Casimir bounds for spins 1 on a closed ladder of 7 rungs with crossed diagonals

All 14 sites have spin s = 1. H = Σ J Sᵢ·Sⱼ over 35 bonds:
J = 4 on 1–9, 1–14, 2–8, 2–10, 3–9, 3–11, 4–10, 4–12, 5–11, 5–13, 6–12, 6–14, 7–8, 7–13
J = 2 on 1–8, 2–9, 3–10, 4–11, 5–12, 6–13, 7–14
J = −1 on 1–2, 1–7, 2–3, 3–4, 4–5, 5–6, 6–7, 8–9, 8–14, 9–10, 10–11, 11–12, 12–13, 13–14
Bound E₀, the lowest of its 4,782,969 energies, by splitting H into solvable pieces.

Bounds, including those in the coupled state's steps, are rounded outwards (lower ones down, upper ones up). Gaps, the slack and its shares come from the printed numbers.

If H is a sum of pieces, E₀ is at least the sum of their lowest eigenvalues. S(A) sums the spins on the sites A, so S(A)² = Σ s(s+1) + 2Σ Sᵢ·Sⱼ. Two such spins of sizes a and b, coupled to c (written a ⊗ b → c), have S(A)·S(B) = [c(c+1) − a(a+1) − b(b+1)]/2. Images are under the 28 symmetries generated by (2 7)(3 6)(4 5)(9 14)(10 13)(11 12), (1 2 3 4 5 6 7)(8 9 10 11 12 13 14) and (1 8)(2 9)(3 10)(4 11)(5 12)(6 13)(7 14).

Minimizing each bond, E₀ ≥ −14×1×1 − 7×2×1×(1 + 1) − 14×4×1×(1 + 1) = −154. That would need S₁·S(8,9,14) = −3×2 = −6, below its minimum −4.

A star is a site with some of its neighbours. A linear program shares the couplings among stars:
  S₁·S(8,9,14) ≥ −1×(3 + 1) = −4 [14 images]
  S₁·S(9,14) ≥ −1×(2 + 1) = −3 [14 images]
  −S₁·S₂ ≥ −1×1 = −1 [14 images]
Pairs in several pieces get their full J: 2×1 = 2 on 1–8; 4×1 = 4 on 1–9 (and pairs equivalent by symmetry). So E₀ ≥ −14×4 − 14×3 − 14×1 = −112. Triangles and tetrahedra such as S(1,2,8,9)² gain nothing. Bicliques such as S(1,8)·S(2,7,9,14) gain nothing.

Any state's mean energy bounds E₀ from above. A collinear state with 8…14 down satisfies every bond and gives −14×4 − 7×2 − 14×1 = −84. In a coupled state Sᵢ acts as gᵢS(A) (projection theorem), with g = 1 at first. Joining A to B adds the energy K times the product S(A)·S(B), where K = Σ J gᵢgⱼ over the bonds between them:
  Align S(1,2) to 2: g = 1/2, inner bonds −1×1 = −1.
  Align S(4,5,6) to 3: g = 1/3, inner bonds −2×1×1 = −2.
  Align S(9,10) to 2: g = 1/2, inner bonds −1×1 = −1.
  Align S(13,14) to 2: g = 1/2, inner bonds −1×1 = −1.
  S(4,5,6) with S₁₂, 3 ⊗ 1 → 2: product (6 − 12 − 2)/2 = −4, K = 2×4×(1/3) + 2×(1/3) = 10/3, energy −40/3; g scales by (12 − 4)/6 = 4/3 and −1/3.
  S₃ with S(4,5,6,12), 1 ⊗ 2 → 3: product (12 − 2 − 6)/2 = 2, K = −1×(4/9) = −4/9, energy −8/9; g scales by (2 + 2)/12 = 1/3 and 2/3.
  S(3,4,5,6,12) with S₁₁, 3 ⊗ 1 → 2: product (6 − 12 − 2)/2 = −4, K = 4×(1/3) + 2×(8/27) + 4×(8/27) − 1×(−2/9) = 10/3, energy −40/3; g scales by (12 − 4)/6 = 4/3 and −1/3.
  S(1,2) with S(3,4,5,6,11,12), 2 ⊗ 2 → 4: product (20 − 6 − 6)/2 = 4, K = −1×(4/9)×(1/2) = −2/9, energy −8/9; g scales by 1/2 and 1/2.
  S(1…6,11,12) with S(9,10), 4 ⊗ 2 → 2: product (6 − 20 − 6)/2 = −10, K = 2×4×(1/4)×(1/2) + 2×(1/4)×(1/2) + 4×(2/9)×(1/2) + 2×(2/9)×(1/2) + 4×(16/81)×(1/2) − 1×(−1/6)×(1/2) = 194/81, energy −1940/81; g scales by (20 − 10)/6 = 5/3 and −2/3.
  S(1…6,9,10,11,12) with S₇, 2 ⊗ 1 → 3: product (12 − 6 − 2)/2 = 2, K = −1×(5/12) − 1×(80/243) = −725/972, energy −725/486; g scales by (6 + 2)/12 = 2/3 and 1/3.
  S(1…7,9,10,11,12) with S(13,14), 3 ⊗ 2 → 1: product (2 − 12 − 6)/2 = −8, K = 4×(5/18)×(1/2) + 2×4×(160/729)×(1/2) + 2×(160/729)×(1/2) + 4×(1/3)×(1/2) + 2×(1/3)×(1/2) − 1×(−40/243)×(1/2) = 1994/729, energy < −21.88; g scales by (12 − 8)/2 = 2 and −1.
  S(1…7,9…14) with S₈, 1 ⊗ 1 → 0: product (0 − 2 − 2)/2 = −2, K = 2×(5/9) + 4×(5/9) + 4×(2/3) − 1×(−4/9) − 1×(−1/2) = 125/18, energy −125/9.
So E₀ ≤ −3×1 − 2 − 2×40/3 − 2×8/9 − 1940/81 − 725/486 − 21.88 − 125/9 < −94.65, with S = 0.

method | certified E₀ | relative gap to −102.10
35 bonds | ≥ −154.00 | 51%
+ 364 stars | ≥ −112.00 | 9.7%
+ 35 triangles and tetrahedra | ≥ −112.00 | 9.7%
+ 84 bicliques | ≥ −112.00 | 9.7%
+ mixtures of S(A)², S(B)², S(A)·S(B) on pairs, ≤ 6 connected sites, stars or bicliques (<0.1 s) | ≥ −112.00 | 9.7%
SDP, ⟨O†O⟩ ≥ 0 for O linear in the spins (7 moments, <0.1 s) | ≥ −168.01 | 65%
SDP, O quadratic (194 moments, 0.3 s) | ≥ −102.87 | 0.75%
collinear | ≤ −84.00 | 18%
coupled | ≤ −94.65 | 7.3%
matrix-product state (80 multiplets kept, S = 0, 2 s) | ≤ −102.10 | 0

Uncertified ⟨Sᵢ·Sⱼ⟩, averaged over images, in the matrix-product state (coupled state in brackets): 0.917 (0.896) on 1–2, −1.141 (−1.172) on 1–8, −1.309 (−1.173) on 1–9. The last split's slack, −102.1 + 112 = 9.9, divides among its pieces by how far their means in that state (from unrounded correlations) exceed their minima:
piece | mean | minimum | share with images
S₁·S(9,14) | −2.617 | −3 | 54%
S₁·S(8,9,14) | −3.76 | −4 | 34%
−S₁·S₂ | −0.917 | −1 | 12%